The order of the low levels of BeH₆⁸⁺ (pentagonal bipyramid, R = 1.5 bohr)

Two electrons move in the continuum around fixed nuclei: Be and H(1) are the poles of a pentagonal bipyramid with every edge R, and H(2), H(3), H(4), H(5) and H(6) go round its equator, where R = 1.5. In atomic units Ĥ = h₁ + h₂ + 1/r₁₂, with h = −∇²/2 − 4/r_Be − 1/r_H(1) − 1/r_H(2) − 1/r_H(3) − 1/r_H(4) − 1/r_H(5) − 1/r_H(6). Energies omit the nuclear repulsion, 10·1/1.5 + 5·4/1.5 + 4/1.5772 + 5·1/2.4271 ≈ 24.596. The point group is C5v, with Be at (0, 0, 0.55), H(1) at (0, 0, −1.03) and H(2) at (1.28, 0, −0.24) and the others placed by symmetry. Levels are numbered 1¹A₁, 2¹A₁, … in each sector. How much of their order can be proved?

Bounds are rounded outwards (lower ones down, upper ones up). Gaps come from the printed numbers.

The states of h below −3.35 are counted by the eigenvalues above 1 of its Birman–Schwinger kernel. Expanding that in 1428 Sturmians, with a bound on the rest, shows that eigenvalue number 14 is at most 0.96, so there are only 13: 5×a₁ + 3×e₁ + e₂. Gaussian orbitals |i⟩ approximate those, and 4×a₁ + 2×e₁ + e₂ more allow for correlation. Bounds on their residuals prove h ≥ Σ eᵢ|i⟩⟨i| − 3.35(1 − P), where P projects on all 23. These are the main ones used below, with their radius about the centre of charge, their mean inverse distance from each kind of centre (which shows where they sit) and their e:

orbital | √⟨r²⟩ | ⟨1/r_Be⟩ | ⟨1/r_H(1)⟩ | ⟨1/r_H(2)⟩ | e
1a₁ | 0.682 | 3.98 | 0.65 | 0.67 | −11.991
2a₁ | 1.05 | 1.08 | 1.14 | 0.79 | −6.864
1e₁ | 1.20 | 1.00 | 0.69 | 0.77 | −6.162
3a₁ | 1.48 | 1.05 | 0.66 | 0.62 | −5.186
4a₁ | 1.4 | 0.87 | 1.20 | 0.61 | −4.625
1e₂ | 1.6 | 0.68 | 0.61 | 0.77 | −4.502
2e₁ | 1.5 | 0.87 | 0.67 | 0.65 | −4.400

Without repulsion a configuration has its bare energy, the sum of its e. A state with an electron outside P is only known to lie above −11.991 − 3.35 = −15.341, a ceiling on every bound from these orbitals. Bazley's projection restores part of the repulsion: by Cauchy–Schwarz, 1/r₁₂ is at least the operator that is (Q r₁₂ Q)⁻¹ on a set Q of configurations and 0 elsewhere, so that replacement lowers every level. Here Q holds all 529 products, and the true Ĥ in the same space gives upper bounds (24 s). Each gap is relative to the level's distance below the one-electron ion at −11.989.

level | leading configuration (uncertified) | its bare energy | lower | upper | gap
1¹A₁ | (1a₁)² 98% | −11.991 − 11.991 = −23.982 | −21.877 | −21.641 | 2.4%
1³A₁ | 1a₁ 2a₁ 99% | −11.991 − 6.864 = −18.855 | −18.024 | −18.009 | 0.25%
2¹A₁ | 1a₁ 2a₁ 96% | −11.991 − 6.864 = −18.855 | −17.899 | −17.840 | 1.0%
1³E₁ | 1a₁ 1e₁ 98% | −11.991 − 6.162 = −18.153 | −17.293 | −17.274 | 0.36%
1¹E₁ | 1a₁ 1e₁ 96% | −11.991 − 6.162 = −18.153 | −17.228 | −17.192 | 0.69%
2³A₁ | 1a₁ 3a₁ 94% | −11.991 − 5.186 = −17.177 | −16.385 | −16.358 | 0.62%
3¹A₁ | 1a₁ 3a₁ 88% | −11.991 − 5.186 = −17.177 | −16.318 | −16.260 | 1.4%
3³A₁ | 1a₁ 4a₁ 94% | −11.991 − 4.625 = −16.616 | −15.862 | −15.813 | 1.3%
1³E₂ | 1a₁ 1e₂ over 99% | −11.991 − 4.502 = −16.493 | −15.858 | −15.821 | 0.97%
1¹E₂ | 1a₁ 1e₂ over 99% | −11.991 − 4.502 = −16.493 | −15.855 | −15.815 | 1.0%
4¹A₁ | 1a₁ 4a₁ 89% | −11.991 − 4.625 = −16.616 | −15.794 | −15.702 | 2.5%
2³E₁ | 1a₁ 2e₁ 97% | −11.991 − 4.400 = −16.391 | −15.648 | −15.603 | 1.2%
2¹E₁ | 1a₁ 2e₁ 94% | −11.991 − 4.400 = −16.391 | −15.599 | −15.522 | 2.2%

The same calculation puts every other level at −15.341 or above, so exactly 4·1 + 3·2 + 3·3 + 3·6 = 37 states lie lower, counting each level's spin and spatial degeneracy. The proved order is 1¹A₁ < 1³A₁ < 2¹A₁ < 1³E₁ < 1¹E₁ < 2³A₁ < 3¹A₁ < {3³A₁, 1³E₂, 1¹E₂} < 4¹A₁ < 2³E₁ < 2¹E₁, with overlapping enclosures in braces. Repulsion puts 1¹E₂ below 4¹A₁, although 1a₁ 1e₂ starts 0.123 above 1a₁ 4a₁.

Separate Temple–Lehmann bounds with correlated Gaussians narrow 1¹A₁ to [−21.6553045, −21.6552740], 1³A₁ to [−18.011303, −18.010730] and 1³E₁ to [−17.277079, −17.276487].

Where one configuration makes up at least half of both a triplet and a singlet of the same symmetry, the best of these enclosures test Hund's rule. The means are those of the pure configuration in each spin:

configuration | levels | ⟨r₁₂⟩ | ⟨1/r₁₂⟩ | singlet − triplet | lower level
1a₁ 2a₁ | 1³A₁, 2¹A₁ | 1.32, 1.26 | 0.874, 1.07 | [0.111730, 0.171303] | triplet
1a₁ 1e₁ | 1³E₁, 1¹E₁ | 1.28, 1.21 | 0.918, 1.05 | [0.048487, 0.085079] | triplet
1a₁ 3a₁ | 2³A₁, 3¹A₁ | 1.36, 1.32 | 0.863, 1.02 | [0.040, 0.125] | triplet
1a₁ 4a₁ | 3³A₁, 4¹A₁ | 1.58, 1.55 | 0.790, 0.898 | [0.019, 0.160] | triplet
1a₁ 1e₂ | 1³E₂, 1¹E₂ | 1.65, 1.65 | 0.678, 0.687 | [−0.034, 0.043] | undecided
1a₁ 2e₁ | 2³E₁, 2¹E₁ | 1.56, 1.53 | 0.795, 0.893 | [0.004, 0.126] | triplet